How much do the electrons of Gd⁹⁺ repel?

The gadolinium ion Gd⁹⁺ has 55 electrons and a fixed nucleus, with H = Σᵢ(−½∇ᵢ² − 64/rᵢ) + W (continuum, nonrelativistic, atomic units), where W sums 1/rᵢⱼ over 1485 pairs. Bound ⟨W⟩ and ⟨Σ1/rᵢ⟩ in an exact ground state, of energy E.

Bounds are rounded outwards (lower ones down, upper ones up). The gap and percentages come from the printed numbers.

The Hartree–Fock determinant [Kr] 4d¹⁰ 4f⁷ 5s² ⁸S° gives E ≤ −10799. So for any number t, a lower bound L on H + tW gives, in the ground state, t⟨W⟩ ≥ L − E ≥ L + 10799. Smearing the 55 electrons to Gaussians of width s lowers their repulsion, and their difference from a screening charge (charges q shaped like exp(−r²/a²)) has a positive Coulomb energy. Dropping that square gives Onsager's inequality W ≥ Σᵢu(rᵢ) − D, with u(r) = maxₛ[Σq erf(r/√(a² + s²))/r − 1/(√(2π)s)] and D = ΣΣqq′/√(π(a² + a′²)). That leaves independent electrons, whose lowest levels we add up. At t = 0, (q, a) = (1.9, 0.024), (6.5, 0.071), (17.6, 0.19), (28.4, 0.57) gives D ≤ 3939.78 (the unrounded sum of self-energies near 60.0, 237, 650, 565 and cross terms near 186, 197, 107, 636, 363, 939). At a few radii, with one term for each Gaussian and the smeared electron's self-energy last, adding the terms as rounded:

r | best s | u(r) | screened charge 64 − ru
0.01 | 0.016 | 71 + 100 + 104 + 56 − 25 = 306 | 60.9
0.03 | 0.021 | 52 + 94 + 103 + 56 − 19 = 286 | 55.4
0.1 | 0.042 | 18.9 + 59.4 + 93.7 + 55.5 − 9.5 = 218.0 | 42.2
0.3 | 0.098 | 6.3 + 21.7 + 55.9 + 50.8 − 4.1 = 130.6 | 24.8
1 | 0.33 | 1.90 + 6.50 + 17.60 + 27.50 − 1.21 = 52.29 | 11.7
3 | 1.3 | 0.63 + 2.16 + 5.86 + 9.44 − 0.31 = 17.78 | 10.7

Lower bounds on the filled levels of −½∇² − 64/r + u are 1s² −1755.35, 2s² −287.59, 2p⁶ −275.19, 3s² −68.70, 3p⁶ −62.95, 3d¹⁰ −51.98, 4s² −18.32, 4p⁶ −16.00, 4d¹⁰ −11.76, 5s² −6.76, 4f⁷ −6.40, so E ≥ −7080.48 − 3939.78 ≥ −11021. That gap, 222 or 2.1% of the upper bound's size, gets divided by t, so t can't be small, while a large t distorts the atom.

The ground state's kinetic energy is |E| (virial theorem), so rescaling it gives the sharper 2|E| − t⟨W⟩ ≤ 2√(|E||L|). As |E| − √(|E||L|) grows with |E| here, 10799 may stand for |E|. The table shows both versions.

t | L | ⟨W⟩, plain | ⟨W⟩, rescaled
−1 | −15744 | ≤ 4945 | ≤ 4481
−0.95 | −15463 | ≤ 4910 | ≤ 4471
−0.7 | −14122 | ≤ 4748 | ≤ 4430
−0.5 | −13135 | ≤ 4672 | ≤ 4444
−0.3 | −12225 | ≤ 4754 | ≤ 4606
−0.2 | −11802 | ≤ 5015 | ≤ 4904
−0.1 | −11399 | ≤ 6000 | ≤ 5919
0.1 | −10673 | ≥ 1260 | ≥ 1263
0.2 | −10354 | ≥ 2225 | ≥ 2248
0.3 | −10060 | ≥ 2463 | ≥ 2506
0.5 | −9550 | ≥ 2498 | ≥ 2574
0.7 | −9126 | ≥ 2390 | ≥ 2490
1 | −8628 | ≥ 2171 | ≥ 2292

At t = −0.7, with u and D multiplied by 0.3, (q, a) = (1.8, 0.023), (6, 0.064), (15.5, 0.15), (31.8, 0.33) gives 0.3D ≤ 1662.68 (the unrounded sum of self-energies near 16.9, 67.3, 192, 367 and cross terms near 53.8, 62.2, 58.6, 193, 192, 460) and, per electron, the lower bounds 1s² −1941.54, 2s² −428.99, 2p⁶ −424.47, 3s² −168.13, 3p⁶ −165.64, 3d¹⁰ −160.97, 4s² −86.74, 4p⁶ −85.39, 4d¹⁰ −82.91, 4f⁹ −79.59, so H + tW ≥ −12458.91 − 1662.68 ≥ −14122. Hence ⟨W⟩ ≤ 2(10799 − √(10799 × 14122))/(−0.7) ≤ 4430.

At t = 0.5, with u and D multiplied by 1.5, (q, a) = (2.2, 0.026), (7.3, 0.081), (18.8, 0.24), (15.6, 0.92) gives 1.5D ≤ 3865.13 (the unrounded sum of self-energies near 111, 394, 881, 158 and cross terms near 320, 290, 63.1, 917, 209, 522) and, per electron, the lower bounds 1s² −1677.81, 2s² −237.09, 2p⁶ −220.44, 3s² −41.11, 3p⁶ −34.35, 3d¹⁰ −21.54, 4s² −5.06, 4p⁶ −2.98, 19 at the edge of the continuum −0.01, so H + tW ≥ −5684.35 − 3865.13 ≥ −9550. Hence ⟨W⟩ ≥ 2(10799 − √(10799 × 9550))/0.5 ≥ 2574.

So 2574 ≤ ⟨W⟩ ≤ 4430, around the determinant's 3767. The width is 49% of that value and 8.4 times the energy gap, and rescaling removed 15% of the plain interval. The virial theorem also gives 64⟨Σ1/rᵢ⟩ = ⟨W⟩ + 2|E|, so ⟨Σ1/rᵢ⟩ is between (2574 + 21598)/64 ≥ 377 and (4430 + 22042)/64 ≤ 414. The determinant has 2 × 63.5 + 2 × 14.8 + 6 × 14.8 + 2 × 5.6 + 6 × 5.5 + 10 × 5.4 + 2 × 2.4 + 6 × 2.3 + 10 × 2.1 + 7 × 1.7 + 2 × 1.0 ≈ 397, subshell by subshell. The ratio of repulsion to nuclear attraction, ⟨W⟩/(⟨W⟩ + 2|E|), lies between 0.104 and 0.171.